Choosing among the T1 and T2′ conditions

Example 1: triplet ozone, in 6-31G

Triplet ozone (O₃, SMILES O=[O+][O-], with its heavy atoms numbered from the left). Its nuclei are fixed at these points, in Å:
O1 0 −1.153 0.172
O2 0 0 −0.345
O3 0 1.153 0.172
We keep 18 electrons in 24 localized ROHF/6-31G orbitals of the triplet, and freeze 6 core electrons. Filled in Hartree–Fock: 1 = s(O1), 2 = px(O1), 3 = σ(O1–O2), 4 = sp(O2), 5 = σ(O2–O3), 6 = πx(O2–O3), 7 = s(O3), 8 = p(O3). Half filled: 9 = p(O1), 10 = πx*(O2–O3). Empty: 11 = σ*(O1–O2), 12 = σ*(O2–O3). Outer (empty, and beyond the valence shells): 13–16 = s, px, py, pz on O1; 17–20 = s, px, py, pz on O2; 21–24 = s, px, py, pz on O3.

H is the Hamiltonian in these orbitals, defined by its integrals rounded to doubles, and E₀ is its lowest triplet energy, in this finite basis and not the continuum. Energies are in millihartree, measured from the Hartree–Fock energy, rounded to −224.17685 hartree. Hartree–Fock means the solution that our iterations reach, which need not be the lowest. Bounds are proved, rounding errors included, and other numbers are only computed. The bounds are rounded outwards, and the windows between them come from the printed numbers. A solve can stop short of its optimum, usually by under 0.1 millihartree, so two solves of the same program can differ slightly.

A lower bound L comes from a semidefinite program that writes H − L as a sum of squares, plus terms that vanish at this electron number and spin. The P, Q and G conditions supply the squares O†O in which O is a sum of terms a_p a_q (P), of terms a†_p a†_q (Q), or of terms a†_p a_q and a constant (G). The T2′ condition supplies (C + u)†(C + u) + (C + v)(C + v)†, whose three-body parts cancel. Here C is a sum of cubic terms a†_p a_q a_r, and u and v are sums of single annihilators. The T1 condition supplies C†C + CC† with C a sum of terms a_p a_q a_r. We take the state with S_z = S, and call cubic terms doublet or quartet as they change S_z by ½ or 3/2. The quartet part of T2′ has no u or v, so it is plain T2. The dual program minimizes the energy over one- and two-electron density matrices that give the vanishing terms a zero mean and no allowed square a negative one. No real state need have these relaxed density matrices. A square's mean is a quadratic form in its coefficients, so each condition says that this form's matrix has no negative eigenvalue. To write it, we normal-order the terms with respect to Hartree–Fock, and count distinct products of spin-orbital operators as orthonormal.

An upper bound comes from a trial state, for which we try two or more choices of orbitals and starting point, suggested by a rough solve with the whole T2′ doublet, and keep the most promising. Apart from the bound, we compute the state's second-order perturbation correction, from a random sample of its terms if there are too many to sum.

A selected-CI trial state of about 1 million determinants in natural orbitals gives E₀ ≤ −370.5, and second-order perturbation theory would lower its energy by 7.5. P, Q and G give E₀ ≥ −482.4, so the window between the bounds is 111.9 wide.

P, Q, G and the whole T2′ doublet give E₀ ≥ −383.9, a window of 13.4. With all of T1 and the T2 quartet as well, E₀ ≥ −383.5, a window of 13.0.

In full, the cubic conditions have 13248 rows (T1 doublet), 4048 rows (T1 quartet), 40896 rows (T2′ doublet) and 13248 rows (T2 quartet), one for each independent cubic term. We now start again without them, and add only some at a time, chosen by where their three orbital indices lie. Each round tries several additions, and keeps the one that gains most per new row. We stop after nine rounds, or sooner if we have fewer than four additions to try, or if what is left to gain is under 3% of the rise from our first bound to the whole T2′ doublet's. The sets of orbitals are these.
set | what it holds | orbitals
occupied | the filled and half-filled orbitals | 1–10
empty | the empty orbitals | 11–24
π | the π bonds and antibonds | 6, 10
correlated | the half-filled orbitals and those whose occupation changes most in the trial state | 2, 4, 6, 8–10

Before trying a change, we find the lowest and the fifth-lowest eigenvalue of the enlarged matrix at the present relaxed density matrices, in thousandths. A negative eigenvalue is a violation, and any above −0.05 is shown as 0.

For each cubic condition we consider all its rows, those with a repeated index, and those with at least one, two or three indices in each set. A round's candidates are the ones that would add at least 20 rows and at least 25% to our cubic rows, with only one of each size for each condition. If there are more than nine, we make a quick estimate of the lowest eigenvalue with each, and try the six with the lowest ratio of that to √(new rows), and three others at random.

Round 1. We try 9 of the 52 candidates.
addition | new rows | lowest eigenvalue | fifth
(a) T1 doublet, at least two indices in the empty set | 8288 | −4.4 | −3.4
(b) T1 doublet, all three indices in the correlated set | 180 | 0 | 0
(c) T1 quartet, all three indices in the occupied set | 240 | −10.6 | 0
(d) T1 quartet, at least two indices in the occupied set | 1500 | −12.2 | −7.3
(e) T1 quartet, at least two indices in the π set | 44 | −10.4 | 0
(f) T1 quartet, at least one index in the π set | 968 | −11.9 | −5.0
(g) T1 quartet, all three indices in the correlated set | 40 | −10.4 | 0
(h) T1 quartet, at least two indices in the correlated set | 580 | −11.5 | −6.2
(i) T2′ doublet, at least two indices in the occupied set | 15360 | −42.6 | −27.5
Gains (here and below, from the unrounded bounds), largest first: (i) 56.2, (a) 2.3, (d) 2.0, (f) 0.69, (h) 0.54, (e) 0.09, (c) 0.06, (g) 0.06, (b) 0.00.
We add (i), which gives E₀ ≥ −426.2, a window of 55.7.

Round 2, with 15360 rows of T2′ doublet. We try 9 of the 17 candidates.
addition | new rows | lowest eigenvalue | fifth
(a) T1 doublet, at least two indices in the occupied set | 4960 | −3.1 | −2.7
(b) T1 doublet, at least one index in the empty set | 12348 | −3.7 | −3.1
(c) T1 doublet, at least one index in the correlated set | 7740 | −3.6 | −3.1
(d) T1 doublet, in full | 13248 | −4.1 | −3.6
(e) T1 quartet, in full | 4048 | −3.2 | −2.1
(f) T2′ doublet, at least one index in the occupied set | 17500 | −10.8 | −7.2
(g) T2′ doublet, in full | 25536 | −13.0 | −8.9
(h) T2′ doublet, at least one index in the correlated set | 10500 | −6.6 | −5.6
(i) T2 quartet, at least two indices in the empty set | 8288 | −0.7 | −0.5
Gains, largest first: (g) 42.3, (f) 39.5, (h) 22.5, (d) 8.2, (b) 6.8, (c) 2.5, (a) 1.5, (e) 1.4, (i) 0.16.
We add (f), which gives E₀ ≥ −386.7, a window of 16.2.

Round 3, with 32860 rows of T2′ doublet.
addition | new rows | lowest eigenvalue | fifth
(a) T1 doublet, at least one index in the occupied set | 10700 | −1.6 | −1.3
(b) T1 doublet, at least two indices in the empty set | 8288 | 0 | 0
(c) T1 doublet, at least one index in the empty set | 12348 | −1.8 | −1.2
(d) T1 doublet, in full | 13248 | −1.8 | −1.3
(e) T2 quartet, at least one index in the occupied set | 10700 | −1.1 | −0.7
(f) T2 quartet, at least two indices in the empty set | 8288 | 0 | 0
(g) T2 quartet, at least one index in the empty set | 12348 | −1.0 | −0.6
(h) T2 quartet, in full | 13248 | −1.1 | −0.8
Gains, largest first: (d) 0.42, (c) 0.37, (a) 0.25, (b) 0.00, (e) 0.00, (f) 0.00, (g) 0.00, (h) 0.00.
We add (d), which gives E₀ ≥ −386.3, a window of 15.8.

Example 2: the ozonide ion, in 6-31G

The definitions and methods carry over from above, with every symbol now referring to this example.

The ozonide ion (O₃⁻, SMILES [O]O[O-], with its heavy atoms numbered from the left). Its nuclei are fixed at these points, in Å:
O1 0 −1.138 0.232
O2 0 0 −0.464
O3 0 1.138 0.232
We keep 19 electrons in 24 localized ROHF/6-31G orbitals of the doublet, and freeze 6 core electrons. Filled in Hartree–Fock: 1 = s(O1), 2 = p(O1), 3 = σ(O1–O2), 4 = πx(O1–O2), 5 = sp(O2), 6 = σ(O2–O3), 7 = πx(O2–O3), 8 = s(O3), 9 = p(O3). Half filled: 10 = πx*(O1–O2–O3). Empty: 11 = σ*(O1–O2), 12 = σ*(O2–O3). Outer (empty, and beyond the valence shells): 13–16 = s, px, py, pz on O1; 17–20 = s, px, py, pz on O2; 21–24 = s, px, py, pz on O3.

H is the Hamiltonian in these orbitals, defined by its integrals rounded to doubles, and E₀ is its lowest doublet energy, in this finite basis and not the continuum. Energies are in millihartree, measured from the Hartree–Fock energy, rounded to −224.25614 hartree.

A selected-CI trial state of about 2 million determinants in localized orbitals gives E₀ ≤ −399.5, and second-order perturbation theory would lower its energy by 3.6. P, Q and G give E₀ ≥ −499.9, so the window between the bounds is 100.4 wide.

P, Q, G and the whole T2′ doublet give E₀ ≥ −407.6, a window of 8.1. With all of T1 and the T2 quartet as well, E₀ ≥ −407.3, a window of 7.8.

In full, the cubic conditions have 13248 rows (T1 doublet), 4048 rows (T1 quartet), 40896 rows (T2′ doublet) and 13248 rows (T2 quartet), one for each independent cubic term. The sets of orbitals are these.
set | what it holds | orbitals
occupied | the filled and half-filled orbitals | 1–10
π | the π bonds and antibonds | 4, 7, 10
valence | the valence orbitals | 1–12
correlated | the half-filled orbitals and those whose occupation changes most in the trial state | 3, 4, 6, 7, 10–12

Round 1. We try 9 of the 52 candidates.
addition | new rows | lowest eigenvalue | fifth
(a) T1 doublet, at least one index in the π set | 4428 | −8.1 | −6.7
(b) T1 doublet, in full | 13248 | −9.5 | −9.3
(c) T1 quartet, at least two indices in the π set | 128 | −4.6 | −1.6
(d) T2′ doublet, at least two indices in the occupied set | 15360 | −30.6 | −18.4
(e) T2′ doublet, at least one index in the π set | 13554 | −25.0 | −15.5
(f) T2′ doublet, all three indices in the valence set | 5040 | −21.5 | −13.6
(g) T2′ doublet, at least two indices in the valence set | 20448 | −34.3 | −25.8
(h) T2′ doublet, at least one index in the correlated set | 26446 | −34.2 | −28.2
(i) T2 quartet, at least two indices in the π set | 522 | −3.8 | −1.3
Gains (here and below, from the unrounded bounds), largest first: (g) 72.1, (h) 65.8, (d) 51.1, (b) 28.7, (e) 22.7, (f) 10.4, (a) 4.5, (c) 0.17, (i) 0.02.
We add (g), which gives E₀ ≥ −427.7, a window of 28.2.

Round 2, with 20448 rows of T2′ doublet. We try 9 of the 14 candidates.
addition | new rows | lowest eigenvalue | fifth
(a) T1 doublet, at least two indices in the valence set | 6624 | −2.5 | −1.9
(b) T1 doublet, at least one index in the correlated set | 8624 | −2.9 | −2.2
(c) T1 doublet, in full | 13248 | −3.0 | −2.3
(d) T2′ doublet, at least one index in the occupied set | 12840 | −4.6 | −3.7
(e) T2′ doublet, at least one index in the valence set | 15408 | −4.6 | −3.8
(f) T2′ doublet, at least one index in the correlated set | 8988 | −3.8 | −2.7
(g) T2′ doublet, in full | 20448 | −5.0 | −4.2
(h) T2 quartet, at least one index in the occupied set | 10700 | −1.6 | −1.1
(i) T2 quartet, at least two indices in the valence set | 6624 | −1.5 | −0.7
Gains, largest first: (g) 20.1, (e) 19.7, (d) 18.1, (f) 13.3, (c) 3.5, (b) 1.6, (a) 1.5, (h) 0.33, (i) 0.15.
We add (f), which gives E₀ ≥ −414.5, a window of 15.0.

Round 3, with 29436 rows of T2′ doublet.
addition | new rows | lowest eigenvalue | fifth
(a) T1 doublet, at least one index in the occupied set | 10700 | −1.3 | −1.0
(b) T1 doublet, at least one index in the valence set | 11664 | −1.6 | −1.1
(c) T1 doublet, at least one index in the correlated set | 8624 | −1.5 | −0.9
(d) T1 doublet, in full | 13248 | −1.6 | −1.1
(e) T2′ doublet, in full | 11460 | −2.0 | −1.7
(f) T2 quartet, at least one index in the occupied set | 10700 | −0.9 | −0.4
(g) T2 quartet, at least one index in the valence set | 11664 | −0.9 | −0.4
(h) T2 quartet, at least one index in the correlated set | 8624 | −0.9 | −0.2
(i) T2 quartet, in full | 13248 | −1.0 | −0.4
Gains, largest first: (e) 6.8, (d) 1.0, (b) 0.83, (a) 0.38, (c) 0.35, (f) 0.00, (g) 0.00, (h) 0.00, (i) 0.00.
We add (e), which gives E₀ ≥ −407.6, a window of 8.1.

Example 3: the ozonide ion with its O1–O2–O3 angle at 160°, in 6-31G

The definitions and methods carry over from above, with every symbol now referring to this example.

The ozonide ion (O₃⁻, SMILES [O]O[O-], with its heavy atoms numbered from the left), with its O1–O2–O3 angle set to 160°. Its nuclei are fixed at these points, in Å:
O1 0 −1.314 0.077
O2 0 0 −0.154
O3 0 1.314 0.077
We keep 19 electrons in 24 localized ROHF/6-31G orbitals of the doublet, and freeze 6 core electrons. Filled in Hartree–Fock: 1 = s(O1), 2 = p(O1), 3 = πx(O1–O2), 4 = σ(O1–O2–O3), 5 = σ′(O1–O2–O3), 6 = sp(O2), 7 = πx(O2–O3), 8 = s(O3), 9 = p(O3). Half filled: 10 = πx*(O1–O2–O3). Empty: 11 = σ*(O1–O2), 12 = σ*(O2–O3). Outer (empty, and beyond the valence shells): 13–16 = s, px, py, pz on O1; 17–20 = s, px, py, pz on O2; 21–24 = s, px, py, pz on O3.

H is the Hamiltonian in these orbitals, defined by its integrals rounded to doubles, and E₀ is its lowest doublet energy, in this finite basis and not the continuum. Energies are in millihartree, measured from the Hartree–Fock energy, rounded to −224.19184 hartree.

A selected-CI trial state of about 2 million determinants in localized orbitals gives E₀ ≤ −382.4, and second-order perturbation theory would lower its energy by 3.2. P and G alone give E₀ ≥ −587.3, so the window between the bounds is 204.9 wide.

P, Q, G and the whole T2′ doublet give E₀ ≥ −390.9, a window of 8.5. With all of T1 and the T2 quartet as well, E₀ ≥ −390.6, a window of 8.2.

In full, the cubic conditions have 13248 rows (T1 doublet), 4048 rows (T1 quartet), 40896 rows (T2′ doublet) and 13248 rows (T2 quartet), one for each independent cubic term. The sets of orbitals are these.
set | what it holds | orbitals
occupied | the filled and half-filled orbitals | 1–10
π | the π bonds and antibonds | 3, 7, 10
valence | the valence orbitals | 1–12
correlated | the half-filled orbitals and those whose occupation changes most in the trial state | 5, 10–12

We also try Q in every round until we add it.

Round 1. We try Q and 9 of the 51 candidates.
addition | new rows | lowest eigenvalue | fifth
(a) Q, in full | 1128 | −241.7 | −56.2
(b) T1 doublet, at least two indices in the π set | 522 | −91.7 | −90.8
(c) T1 doublet, all three indices in the valence set | 1584 | −221.4 | −76.0
(d) T1 doublet, a repeated index | 1104 | −214.5 | −213.6
(e) T1 quartet, at least two indices in the π set | 128 | −44.8 | −40.9
(f) T1 quartet, at least two indices in the correlated set | 248 | −31.8 | −20.1
(g) T2′ doublet, all three indices in the occupied set | 2900 | −198.8 | −193.3
(h) T2′ doublet, all three indices in the π set | 72 | −106.6 | −59.2
(i) T2 quartet, at least two indices in the valence set | 6624 | −88.7 | −73.4
(j) T2 quartet, all three indices in the correlated set | 48 | −9.2 | 0
Gains (here and below, from the unrounded bounds), largest first: (a) 90.7, (i) 39.7, (g) 35.5, (d) 33.7, (c) 27.6, (b) 11.3, (h) 4.3, (f) 3.5, (e) 3.0, (j) 0.05.
We add (a), which gives E₀ ≥ −496.6, a window of 114.2.

Round 2, with 1128 rows of Q. We try 9 of the 51 candidates.
addition | new rows | lowest eigenvalue | fifth
(a) T1 doublet, all three indices in the correlated set | 48 | −6.3 | 0
(b) T1 doublet, at least two indices in the correlated set | 928 | −11.2 | −5.7
(c) T1 quartet, all three indices in the occupied set | 240 | 0 | 0
(d) T1 quartet, at least two indices in the π set | 128 | −6.5 | −3.1
(e) T1 quartet, all three indices in the valence set | 440 | −12.3 | −1.9
(f) T1 quartet, at least two indices in the correlated set | 248 | −13.7 | −2.8
(g) T2′ doublet, all three indices in the valence set | 5040 | −28.8 | −18.8
(h) T2 quartet, at least one index in the π set | 4428 | −10.2 | −8.2
(i) T2 quartet, a repeated index | 1104 | −3.9 | −1.1
Gains, largest first: (g) 15.1, (h) 4.7, (b) 0.78, (f) 0.63, (e) 0.50, (d) 0.44, (i) 0.25, (a) 0.15, (c) 0.00.
We add (d), which gives E₀ ≥ −496.2, a window of 113.8.

Round 3, with 1128 rows of Q and 128 rows of T1 quartet. We try 9 of the 50 candidates.
addition | new rows | lowest eigenvalue | fifth
(a) T1 doublet, at least one index in the occupied set | 10700 | −13.0 | −10.9
(b) T1 doublet, all three indices in the correlated set | 48 | −6.3 | 0
(c) T1 doublet, at least two indices in the correlated set | 928 | −11.2 | −5.7
(d) T1 quartet, all three indices in the valence set | 384 | −12.0 | −2.0
(e) T1 quartet, at least one index in the valence set | 3480 | −14.8 | −7.7
(f) T1 quartet, at least two indices in the correlated set | 236 | −13.4 | −2.6
(g) T1 quartet, at least one index in the correlated set | 1676 | −14.7 | −6.4
(h) T2′ doublet, all three indices in the valence set | 5040 | −28.8 | −18.8
(i) T2′ doublet, at least one index in the correlated set | 17296 | −40.1 | −27.2
Gains, largest first: (i) 49.5, (a) 22.2, (h) 14.9, (e) 8.0, (g) 3.8, (c) 0.76, (f) 0.66, (d) 0.52, (b) 0.14.
We add (h), which gives E₀ ≥ −481.2, a window of 98.8.

Round 4, with 1128 rows of Q, 128 rows of T1 quartet and 5040 rows of T2′ doublet. We try 9 of the 31 candidates.
addition | new rows | lowest eigenvalue | fifth
(a) T1 quartet, at least two indices in the occupied set | 1372 | −5.4 | −4.4
(b) T1 quartet, at least one index in the occupied set | 3192 | −6.1 | −5.3
(c) T1 quartet, at least one index in the correlated set | 1676 | −5.6 | −3.5
(d) T2′ doublet, at least one index in the occupied set | 27840 | −23.5 | −21.1
(e) T2′ doublet, at least one index in the π set | 10620 | −15.1 | −10.3
(f) T2′ doublet, at least two indices in the valence set | 15408 | −17.6 | −14.1
(g) T2′ doublet, at least one index in the correlated set | 13728 | −18.8 | −13.4
(h) T2′ doublet, a repeated index | 3384 | −8.4 | −6.7
(i) T2 quartet, all three indices in the valence set | 1584 | −1.3 | −0.8
Gains, largest first: (d) 86.8, (f) 66.7, (g) 43.8, (e) 33.6, (h) 23.2, (b) 4.4, (c) 2.0, (a) 1.1, (i) 0.10.
We add (h), which gives E₀ ≥ −458.0, a window of 75.6.

Round 5, with 1128 rows of Q, 128 rows of T1 quartet and 8424 rows of T2′ doublet. We try 9 of the 24 candidates.
addition | new rows | lowest eigenvalue | fifth
(a) T1 doublet, at least two indices in the occupied set | 4960 | −2.6 | −2.1
(b) T2′ doublet, at least two indices in the occupied set | 9720 | −7.5 | −6.1
(c) T2′ doublet, at least one index in the occupied set | 25920 | −15.7 | −10.7
(d) T2′ doublet, at least two indices in the valence set | 14256 | −11.4 | −8.3
(e) T2′ doublet, at least one index in the valence set | 28512 | −16.2 | −11.5
(f) T2′ doublet, at least one index in the correlated set | 12960 | −12.2 | −8.6
(g) T2′ doublet, in full | 32472 | −16.3 | −11.8
(h) T2 quartet, at least two indices in the occupied set | 4960 | −2.3 | −1.4
(i) T2 quartet, at least two indices in the valence set | 6624 | −2.5 | −1.7
Gains, largest first: (g) 67.1, (e) 66.9, (c) 66.1, (d) 56.9, (b) 38.8, (f) 37.4, (a) 1.6, (i) 1.3, (h) 0.83.
We add (b), which gives E₀ ≥ −419.2, a window of 36.8.

Round 6, with 1128 rows of Q, 128 rows of T1 quartet and 18144 rows of T2′ doublet. We try 9 of the 17 candidates.
addition | new rows | lowest eigenvalue | fifth
(a) T1 doublet, at least two indices in the occupied set | 4960 | −1.6 | −1.3
(b) T1 doublet, at least one index in the correlated set | 5648 | −2.2 | −1.3
(c) T1 doublet, in full | 13248 | −2.6 | −2.3
(d) T2′ doublet, at least one index in the occupied set | 16200 | −6.9 | −4.1
(e) T2′ doublet, at least one index in the π set | 4860 | −2.5 | −1.9
(f) T2′ doublet, at least one index in the valence set | 18792 | −7.6 | −4.4
(g) T2′ doublet, at least one index in the correlated set | 9288 | −6.1 | −3.6
(h) T2′ doublet, in full | 22752 | −7.8 | −4.5
(i) T2 quartet, at least two indices in the valence set | 6624 | −0.8 | −0.3
Gains, largest first: (h) 28.2, (f) 28.0, (d) 27.2, (g) 21.2, (e) 9.1, (c) 3.9, (a) 0.45, (b) 0.39, (i) 0.00.
We add (g), which gives E₀ ≥ −398.1, a window of 15.7.

Round 7, with 1128 rows of Q, 128 rows of T1 quartet and 27432 rows of T2′ doublet.
addition | new rows | lowest eigenvalue | fifth
(a) T1 doublet, at least one index in the occupied set | 10700 | −1.0 | −0.8
(b) T1 doublet, at least one index in the valence set | 11664 | −1.2 | −1.0
(c) T1 doublet, in full | 13248 | −1.3 | −1.1
(d) T2′ doublet, at least one index in the valence set | 9504 | −1.5 | −1.2
(e) T2′ doublet, in full | 13464 | −1.7 | −1.4
(f) T2 quartet, at least one index in the occupied set | 10700 | −0.1 | 0
(g) T2 quartet, at least one index in the valence set | 11664 | −0.2 | −0.1
(h) T2 quartet, in full | 13248 | −0.2 | −0.1
Gains, largest first: (e) 7.1, (d) 7.0, (c) 0.97, (b) 0.79, (a) 0.36, (f) 0.08, (g) 0.07, (h) 0.07.
We add (d), which gives E₀ ≥ −391.1, a window of 8.7.

Example 4: the carbon dioxide anion with its O1–C–O3 angle at 80°, in 6-31G

The definitions and methods carry over from above, with every symbol now referring to this example.

The carbon dioxide anion (CO₂⁻, SMILES O=[C][O-], with its heavy atoms numbered from the left), with its O1–C–O3 angle set to 80°. Its nuclei are fixed at these points, in Å:
O1 0 −0.805 0.262
C 0 0 −0.698
O3 0 0.805 0.262
We keep 17 electrons in 24 localized ROHF/6-31G orbitals of the doublet, and freeze 6 core electrons. Filled in Hartree–Fock: 1 = sp(O1), 2 = σ(O1–C), 3 = π(O1–C), 4 = πx(O1–C), 5 = σ(C–O3), 6 = π(C–O3), 7 = πx(C–O3), 8 = sp(O3). Half filled: 9 = σ*(O1–C–O3). Empty: 10 = σ*(O1–C), 11 = πx*(O1–C–O3), 12 = σ*(C–O3). Outer (empty, and beyond the valence shells): 13–16 = s, px, py, pz on O1; 17–20 = s, px, py, pz on C; 21–24 = s, px, py, pz on O3.

H is the Hamiltonian in these orbitals, defined by its integrals rounded to doubles, and E₀ is its lowest doublet energy, in this finite basis and not the continuum. Energies are in millihartree, measured from the Hartree–Fock energy, rounded to −187.13900 hartree.

A selected-CI trial state of about 1 million determinants in natural orbitals gives E₀ ≤ −496.1, and second-order perturbation theory would lower its energy by 5.7. P, Q and G give E₀ ≥ −598.3, so the window between the bounds is 102.2 wide.

P, Q, G and the whole T2′ doublet give E₀ ≥ −505.6, a window of 9.5. All of T1 and the T2 quartet add less than 0.1 to that.

In full, the cubic conditions have 13248 rows (T1 doublet), 4048 rows (T1 quartet), 40896 rows (T2′ doublet) and 13248 rows (T2 quartet), one for each independent cubic term. The sets of orbitals are these.
set | what it holds | orbitals
occupied | the filled and half-filled orbitals | 1–9
empty | the empty orbitals | 10–24
valence | the valence orbitals | 1–12
correlated | the half-filled orbitals and those whose occupation changes most in the trial state | 2, 3, 5, 6, 9

Round 1. We try 9 of the 55 candidates.
addition | new rows | lowest eigenvalue | fifth
(a) T1 quartet, all three indices in the valence set | 440 | −5.1 | −2.3
(b) T2′ doublet, at least two indices in the occupied set | 12906 | −42.0 | −27.3
(c) T2′ doublet, at least one index in the occupied set | 30996 | −54.3 | −43.7
(d) T2′ doublet, all three indices in the valence set | 5040 | −32.0 | −23.4
(e) T2′ doublet, at least two indices in the valence set | 20448 | −48.1 | −39.4
(f) T2′ doublet, at least one index in the valence set | 35856 | −55.3 | −44.7
(g) T2′ doublet, at least one index in the correlated set | 20680 | −43.2 | −30.9
(h) T2′ doublet, in full | 40896 | −55.4 | −44.9
(i) T2 quartet, all three indices in the valence set | 1584 | −9.1 | −6.3
Gains (here and below, from the unrounded bounds), largest first: (h) 92.7, (f) 92.3, (c) 89.6, (e) 75.6, (g) 53.6, (b) 52.3, (d) 15.0, (i) 2.4, (a) 0.10.
We add (b), which gives E₀ ≥ −546.0, a window of 49.9.

Round 2, with 12906 rows of T2′ doublet. We try 9 of the 25 candidates.
addition | new rows | lowest eigenvalue | fifth
(a) T1 doublet, at least two indices in the occupied set | 4158 | −1.5 | −0.9
(b) T1 quartet, in full | 4048 | −2.9 | −2.1
(c) T2′ doublet, at least one index in the occupied set | 18090 | −14.9 | −11.4
(d) T2′ doublet, all three indices in the empty set | 9900 | −6.6 | −4.2
(e) T2′ doublet, in full | 27990 | −17.5 | −13.4
(f) T2′ doublet, at least two indices in the valence set | 7542 | −10.8 | −7.7
(g) T2′ doublet, at least one index in the valence set | 22950 | −17.3 | −13.2
(h) T2′ doublet, at least one index in the correlated set | 10050 | −12.1 | −6.2
(i) T2 quartet, at least one index in the valence set | 11664 | −2.8 | −2.2
Gains, largest first: (e) 40.4, (g) 40.0, (c) 37.4, (f) 23.3, (h) 22.0, (d) 10.6, (i) 3.3, (b) 1.2, (a) 0.18.
We add (f), which gives E₀ ≥ −522.7, a window of 26.6.

Round 3, with 20448 rows of T2′ doublet. We try 9 of the 19 candidates.
addition | new rows | lowest eigenvalue | fifth
(a) T1 doublet, at least one index in the occupied set | 10098 | −1.6 | −1.0
(b) T1 doublet, at least one index in the empty set | 12600 | −2.2 | −1.5
(c) T1 doublet, at least one index in the valence set | 11664 | −2.0 | −1.4
(d) T1 doublet, in full | 13248 | −2.2 | −1.5
(e) T2′ doublet, at least one index in the occupied set | 11556 | −6.0 | −5.1
(f) T2′ doublet, all three indices in the empty set | 8892 | −3.8 | −1.6
(g) T2′ doublet, in full | 20448 | −6.5 | −5.8
(h) T2′ doublet, at least one index in the valence set | 15408 | −6.1 | −5.3
(i) T2′ doublet, at least one index in the correlated set | 6420 | −5.3 | −2.6
Gains, largest first: (g) 17.1, (h) 16.8, (e) 15.4, (i) 9.8, (f) 5.5, (d) 2.1, (b) 1.9, (c) 1.8, (a) 0.62.
We add (i), which gives E₀ ≥ −512.8, a window of 16.7.

Round 4, with 26868 rows of T2′ doublet. We try 9 of the 15 candidates.
addition | new rows | lowest eigenvalue | fifth
(a) T1 doublet, at least one index in the empty set | 12600 | −1.2 | −0.9
(b) T1 doublet, at least one index in the valence set | 11664 | −1.1 | −0.9
(c) T1 doublet, in full | 13248 | −1.2 | −1.0
(d) T2′ doublet, all three indices in the empty set | 8892 | −1.7 | −0.8
(e) T2′ doublet, in full | 14028 | −3.2 | −2.4
(f) T2′ doublet, at least one index in the valence set | 8988 | −2.6 | −2.0
(g) T2 quartet, at least two indices in the empty set | 9090 | 0 | 0
(h) T2 quartet, at least one index in the empty set | 12600 | −0.2 | −0.1
(i) T2 quartet, in full | 13248 | −0.2 | −0.1
Gains, largest first: (e) 7.2, (f) 6.9, (d) 3.0, (c) 0.92, (a) 0.82, (b) 0.71, (g) 0.00, (h) 0.00, (i) 0.00.
We add (f), which gives E₀ ≥ −505.9, a window of 9.8.